Temple's inequality by Wick ordering in two dimensions

(a) A particle in two dimensions has H = −∇² + V with V = 2x⁴ + y⁴/5 + xy/5 + y² (ħ²/2m = 1). E₀ is its lowest energy. Enclose E₀ from the mean and variance of H in a Gaussian.
(b) As in (a), with V = 2x⁴ + y⁴/4 + xy/5 + y².
(c) As in (a), with V = 2x⁴ + y⁴ + xy/5 + y².

Bounds are rounded outwards (lower ones down, upper ones up), and energy variances are rounded up. Gaps and percentages come from the rounded numbers as printed.

(a) The ground state is unchanged by every reversal of coordinates that keeps V; let E₁ be the next such level. With V₀ = 16x²/9 + 16y²/9,
  V − V₀ = 2(x² − y²/20 − 4/9)² + (39/200)(y² − 20/9)² + (1/5)(xy + 1/2)² − 2281/1620
V₀'s first such excited state is the one that grows as x² times its Gaussian, at 4/3 + 4/3 + 8/3 + 8/3 = 8, so E₁ ≥ 8 − 2281/1620 > 13/2 = ρ. If E₁ ≥ ρ, then (H − E₀)(H − ρ) ≥ 0, so a state of mean energy η < ρ and variance σ² gives Temple's bounds η − σ²/(ρ − η) ≤ E₀ ≤ η.

If a Gaussian φ² gives x the variance α, the Wick powers :x²: = x² − α, :x³: = x³ − 3αx and :x⁴: = x⁴ − 6αx² + 3α² are orthogonal, with ⟨(:xⁿ:)²⟩ = n!αⁿ. Mixed powers are their products. In them, the constant term of Hφ/φ is η and the rest gives σ².

Take φ = e^(−x² − y²/2), with variances (1/4, 1/2). Then
  Hφ/φ = 2x⁴ + y⁴/5 − 4x² + xy/5 + 3
    = 2:x⁴: + (1/5):y⁴: − :x²: + (1/5):xy: + (3/5):y²: + 101/40
  σ² = 2²(3/32) + (1/5)²(3/2) + (1/8) + (1/5)²(1/8) + (3/5)²(1/2) ≤ 0.745
with 50% of that from :x⁴:. So η = 101/40 and E₀ ≥ 101/40 − 0.745/(13/2 − 101/40) = 14867/6360 > 2.337.

Take φ = e^(−x² − 2y²/3), with variances (1/4, 3/8). Then
  Hφ/φ = 2x⁴ + y⁴/5 − 4x² + xy/5 − 7y²/9 + 10/3
    = 2:x⁴: + (1/5):y⁴: − :x²: + (1/5):xy: − (59/180):y²: + 2401/960
  σ² = 2²(3/32) + (1/5)²(243/512) + (1/8) + (1/5)²(3/32) + (59/180)²(9/32) ≤ 0.553
with 68% of that from :x⁴:. So η = 2401/960 and E₀ ≥ 2401/960 − 0.553/(13/2 − 2401/960) > 2.362.

So 2.362 ≤ E₀ ≤ 2.502, a gap of 5.7% of the zero-point energy (2.45). Numerically (uncertified) E₀ ≈ 2.4535. On the same scale the lower bounds 2.337 and 2.362 miss it by 4.8% and 3.7%, and the upper bounds 2.525 and 2.502 by 2.9% and 2.0%.

(b) With V₀ = 9x²/4 + 9y²/4,
  V − V₀ = 2(x² − y²/16 − 9/16)² + (31/128)(y² − 89/31)² + (1/4)(xy + 2/5)² − 4137/1550
V₀'s first such excited state is the one that grows as x² times its Gaussian, at 3/2 + 3/2 + 3 + 3 = 9, so E₁ ≥ 9 − 4137/1550 > 63/10 = ρ.

Take φ = e^(−x² − y²/2), with variances (1/4, 1/2). Then
  Hφ/φ = 2x⁴ + y⁴/4 − 4x² + xy/5 + 3
    = 2:x⁴: + (1/4):y⁴: − :x²: + (1/5):xy: + (3/4):y²: + 41/16
  σ² = 2²(3/32) + (1/4)²(3/2) + (1/8) + (1/5)²(1/8) + (3/4)²(1/2) ≤ 0.88
with 43% of that from :x⁴:. So η = 41/16 and E₀ ≥ 41/16 − 0.88/(63/10 − 41/16) = 55663/23920 > 2.327.

Take φ = e^(−x² − 2y²/3), with variances (1/4, 3/8). Then
  Hφ/φ = 2x⁴ + y⁴/4 − 4x² + xy/5 − 7y²/9 + 10/3
    = 2:x⁴: + (1/4):y⁴: − :x²: + (1/5):xy: − (31/144):y²: + 1937/768
  σ² = 2²(3/32) + (1/4)²(243/512) + (1/8) + (1/5)²(3/32) + (31/144)²(9/32) ≤ 0.547
with 69% of that from :x⁴:. So η = 1937/768 and E₀ ≥ 1937/768 − 0.547/(63/10 − 1937/768) > 2.377.

So 2.377 ≤ E₀ ≤ 2.523, a gap of 5.9% of the zero-point energy (2.48). Numerically (uncertified) E₀ ≈ 2.4771. On the same scale the lower bounds 2.327 and 2.377 miss it by 6.1% and 4.0%, and the upper bounds 2.563 and 2.523 by 3.5% and 1.9%.

(c) With V₀ = 4x² + 4y²,
  V − V₀ = 2(x² − 21/20)² + (y² − 8/5)² + (1/5)(x + y/2)² + 3y²/20 − 953/200
V₀'s first such excited state is the one that grows as x² times its Gaussian, at 2 + 2 + 4 + 4 = 12, so E₁ ≥ 12 − 953/200 > 36/5 = ρ.

Take φ = e^(−x² − y²), with variances (1/4, 1/4). Then
  Hφ/φ = 2x⁴ + y⁴ − 4x² + xy/5 − 3y² + 4
    = 2:x⁴: + :y⁴: − :x²: + (1/5):xy: − (3/2):y²: + 45/16
  σ² = 2²(3/32) + (3/32) + (1/8) + (1/5)²(1/16) + (3/2)²(1/8) ≤ 0.878
with 43% of that from :x⁴:. So η = 45/16 and E₀ ≥ 45/16 − 0.878/(36/5 − 45/16) > 2.612.

Take φ = e^(−x² − 7y²/8), with variances (1/4, 2/7). Then
  Hφ/φ = 2x⁴ + y⁴ − 4x² + xy/5 − 33y²/16 + 15/4
    = 2:x⁴: + :y⁴: − :x²: + (1/5):xy: − (39/112):y²: + 545/196
  σ² = 2²(3/32) + (384/2401) + (1/8) + (1/5)²(1/14) + (39/112)²(8/49) ≤ 0.683
with 55% of that from :x⁴:. So η = 545/196 and E₀ ≥ 545/196 − 0.683/(36/5 − 545/196) > 2.626.

So 2.626 ≤ E₀ ≤ 2.781, a gap of 5.7% of the zero-point energy (2.73). Numerically (uncertified) E₀ ≈ 2.7278. On the same scale the lower bounds 2.612 and 2.626 miss it by 4.2% and 3.7%, and the upper bounds 2.813 and 2.781 by 3.1% and 1.9%.